The magnetization curve of the spin-2 XXZ chain with single-ion anisotropy

Each site n ∈ ℤ has a spin Sₙ of length 2 (ħ = 1), and

H = H₀ − h Sᶻ_total, with H₀ = Σₙ [SˣₙSˣₙ₊₁ + SʸₙSʸₙ₊₁ + 0.5 SᶻₙSᶻₙ₊₁ + (Sᶻₙ)²].

Bound M, the ground state's Sᶻ per site, for h ≥ 0.

Bounds on energies, M and h are rounded outwards (lower ones down, upper ones up). Widths come from the printed bounds.

Let e(h) be the ground-state energy per site. At h = 5.25, the translates of

K = 0.5 (Sˣ₁Sˣ₂ + Sʸ₁Sʸ₂) + 0.5 (Sˣ₂Sˣ₃ + Sʸ₂Sʸ₃) + 0.25 Sᶻ₁Sᶻ₂ + 0.25 Sᶻ₂Sᶻ₃ + (Sᶻ₂)² − 0.9 Sᶻ₁ − 3.45 Sᶻ₂ − 0.9 Sᶻ₃

add up to H. The lowest sectors of K begin at −6.333 for total Sᶻ = 2 (15 states), −6.6223 for 3 (10), −6.604 for 4 (6) and −6.067 for 5 (3). So e(5.25) ≥ −6.623.

Below, L ≤ e comes in the same way from clusters of up to five spins, with optimized weights. These are separate certificates, which are not printed, and L(5.25) = −6.468 improves on the bound from K. A matrix-product state with ⟨H₀⟩ ≤ ε and magnetization m (both rounded safely) gives e ≤ U = ε − hm, rounded up. Reversing all spins shows that M ≥ 0 for h > 0. A ground state at h is a trial state at h′, so (h′ − h)M ≤ U(h) − L(h′), and the best h′ on each side gives the last column. A cluster certificate proves M = 2 for h > 9.001.

h | ε | m | U | L | proved M
0 | −3.5512 | 0 | −3.5512 | −3.648 | within ±0.20
0.75 | −3.4933 | 0.1545 | −3.6091 | −3.701 | 0 to 0.35
1.5 | −3.3194 | 0.309 | −3.7829 | −3.87 | 0.10 to 0.51
2.25 | −3.0292 | 0.4638 | −4.0727 | −4.16 | 0.27 to 0.67
3 | −2.6221 | 0.6189 | −4.4788 | −4.57 | 0.42 to 0.82
3.75 | −2.0973 | 0.7744 | −5.0013 | −5.088 | 0.57 to 0.96
4.5 | −1.4533 | 0.9305 | −5.6405 | −5.717 | 0.73 to 1.11
5.25 | −0.6884 | 1.0874 | −6.3972 | −6.468 | 0.90 to 1.27
6 | 0.2011 | 1.2455 | −7.2719 | −7.343 | 1.07 to 1.42
6.75 | 1.2214 | 1.4055 | −8.2657 | −8.333 | 1.23 to 1.56
7.5 | 2.3835 | 1.5686 | −9.381 | −9.434 | 1.39 to 1.70
8.25 | 3.72 | 1.7382 | −10.6201 | −10.652 | 1.58 to 1.84
9 | 6.00001 | 2 | −11.99999 | −12.00001 | 1.79 to 2
9.75 | 6 | 2 | −13.5 | −13.5 | 2

The trial magnetization rises at every step of this grid until it saturates.

At h = 4.5, the rows 3.75 and 5.25 give (−5.088 + 5.6405)/0.75 ≤ M ≤ (−5.6405 + 6.468)/0.75. That interval depends on the cluster as follows. The row S₁S₂S₃ beats the −6.623 of K on the same cluster, because K has simple weights in place of the optimal ones.

cluster | L(3.75) | L(5.25) | M(4.5) | width, as a part of saturation | time
S₁S₂ | −5.538 | −6.974 | 0.13 to 1.78 | 83% | 0.06 s
S₁S₂S₃ | −5.233 | −6.618 | 0.54 to 1.31 | 39% | 0.1 s
S₁…S₄ | −5.14 | −6.51 | 0.66 to 1.16 | 25% | 0.6 s
up to 5 spins | −5.088 | −6.468 | 0.73 to 1.11 | 19% | 4 s

The rounded table can't prove an exactly flat plateau, but it limits how wide one can be. A state of magnetization M has ⟨H₀⟩ ≥ L + hM for every row of the first table. To be a ground state it must lie at or below every trial energy, which is possible only between the fields listed here for chosen values of M.

M | ⟨H₀⟩ ≥ | lowest h | highest h
0 | −3.648 | 0 | (−3.4933 + 3.648)/0.1545 ≤ 1.01
1 | −1.217 | (−1.217 + 2.0973)/(1 − 0.7744) ≥ 3.90 | (0.2011 + 1.217)/(1.2455 − 1) ≤ 5.78